A particle in a wavy disc with the harmonics 3, 5 and 6

A hard wall follows (0.6ρ cos t, ρ sin t), with ρ = 1 + 0.05 cos 3t − 0.1 cos 5t + 0.02 cos 6t. Bound the lowest eigenvalue λ of the continuum −∇² inside.

Bounds, including those on the sums u and v, are rounded outwards (lower ones down, upper ones up). Percentages come from the printed bounds.

The area is 0.60387π, so Faber–Krahn gives λ ≥ 9.576. In polar coordinates, these two sums solve −∇²ψ = k²ψ exactly, for k = 3.27 and 3.45:

u = J₀(3.27r) + 0.01 J₁(3.27r) cos θ − 0.67 J₂(3.27r) cos 2θ − 0.36 J₃(3.27r) cos 3θ + 0.52 J₄(3.27r) cos 4θ − 4.9 J₅(3.27r) cos 5θ + 4.7 J₆(3.27r) cos 6θ
v = J₀(3.45r) + 0.04 J₁(3.45r) cos θ − 0.51 J₂(3.45r) cos 2θ − 0.42 J₃(3.45r) cos 3θ + 0.19 J₄(3.45r) cos 4θ − 3.1 J₅(3.45r) cos 5θ + 2.9 J₆(3.45r) cos 6θ

Along the part of the wall that symmetry doesn't repeat, with each term rounded to three decimals and left out if that gives zero:

t | r, θ | u on the wall | v on the wall
0° | 0.582, 0.0° | 0.280 + 0.006 − 0.222 − 0.041 + 0.015 − 0.027 + 0.004 = 0.015 | 0.219 + 0.023 − 0.181 − 0.055 + 0.007 − 0.022 + 0.004 = −0.005
15° | 0.641, 24.1° | 0.169 + 0.005 − 0.167 − 0.016 − 0.002 + 0.022 − 0.006 = 0.005 | 0.105 + 0.020 − 0.135 − 0.021 − 0.001 + 0.017 − 0.005 = −0.020
30° | 0.769, 43.9° | −0.056 + 0.004 − 0.012 + 0.053 − 0.039 + 0.076 − 0.002 = 0.024 | −0.122 + 0.013 − 0.009 + 0.069 − 0.017 + 0.061 − 0.002 = −0.007
45° | 0.854, 59.0° | −0.182 + 0.002 + 0.150 + 0.098 − 0.031 − 0.066 + 0.036 = 0.007 | −0.241 + 0.007 + 0.116 + 0.126 − 0.013 − 0.053 + 0.030 = −0.028
60° | 0.843, 70.9° | −0.167 + 0.001 + 0.250 + 0.080 + 0.012 − 0.146 + 0.014 = 0.044 | −0.228 + 0.005 + 0.194 + 0.103 + 0.005 − 0.117 + 0.012 = −0.026
75° | 0.849, 80.9° | −0.176 + 0.001 + 0.303 + 0.044 + 0.043 − 0.108 − 0.020 = 0.087 | −0.235 + 0.002 + 0.235 + 0.057 + 0.019 − 0.086 − 0.017 = −0.025
90° | 0.980, 90.0° | −0.321 + 0.324 + 0.083 − 0.076 = 0.010 | −0.361 + 0.240 + 0.035 − 0.062 = −0.148
105° | 1.107, 99.1° | −0.394 + 0.281 − 0.066 + 0.093 + 0.321 − 0.082 = 0.153 | −0.403 + 0.196 − 0.081 + 0.039 + 0.248 − 0.066 = −0.067
120° | 1.026, 109.1° | −0.356 − 0.001 + 0.249 − 0.111 + 0.022 + 0.333 + 0.040 = 0.176 | −0.385 − 0.002 + 0.182 − 0.139 + 0.009 + 0.260 + 0.033 = −0.042
135° | 0.795, 121.0° | −0.097 − 0.002 + 0.145 − 0.085 − 0.024 + 0.048 + 0.025 = 0.010 | −0.162 − 0.009 + 0.114 − 0.110 − 0.011 + 0.039 + 0.020 = −0.119
150° | 0.644, 136.1° | 0.163 − 0.004 − 0.010 − 0.035 − 0.021 − 0.034 − 0.001 = 0.058 | 0.098 − 0.016 − 0.008 − 0.046 − 0.009 − 0.027 − 0.001 = −0.009
165° | 0.629, 155.9° | 0.192 − 0.005 − 0.163 + 0.015 − 0.002 − 0.020 − 0.005 = 0.012 | 0.128 − 0.020 − 0.132 + 0.020 − 0.001 − 0.016 − 0.004 = −0.025
180° | 0.642, 180.0° | 0.167 − 0.006 − 0.251 + 0.052 + 0.021 + 0.043 + 0.007 = 0.033 | 0.102 − 0.022 − 0.203 + 0.069 + 0.009 + 0.035 + 0.006 = −0.004

A fine grid with a bound on the second derivative proves u ≥ 0.0046 and v ≤ −0.0025 on the whole wall. As v(0) = 1, a nodal domain of v lies inside, so λ ≤ 3.45² = 11.9025. If u were negative somewhere inside, that nodal domain would have the level 3.27², and so by Faber–Krahn an area of at least 0.5408π. For r ≤ 0.3, |Jₘ(x)| ≤ (x/2)ᵐ/m! gives u ≥ J₀(0.981) − 0.096 > 0. The remaining area 0.51387π is too small. So u is positive, and by Barta λ ≥ 3.27² = 10.6929. Linear programs for the coefficients, which must leave a margin for the gaps in the grid, give:

highest order | lower | upper | gap/upper | time
0 | 4.6 | 17.1 | 73% | 0.1 s
1 | 5.2 | 15.8 | 67% | 0.4 s
2 | 9.2 | 13.1 | 30% | 0.3 s
4 | 9.2 | 12.8 | 28% | 0.3 s
7 | 10.81 | 11.73 | 7.8% | 0.6 s
11 | 11.03 | 11.52 | 4.3% | 0.9 s
17 | 11.12 | 11.43 | 2.7% | 1.2 s

The best lower bound, 11.12, beats Faber–Krahn by 16%.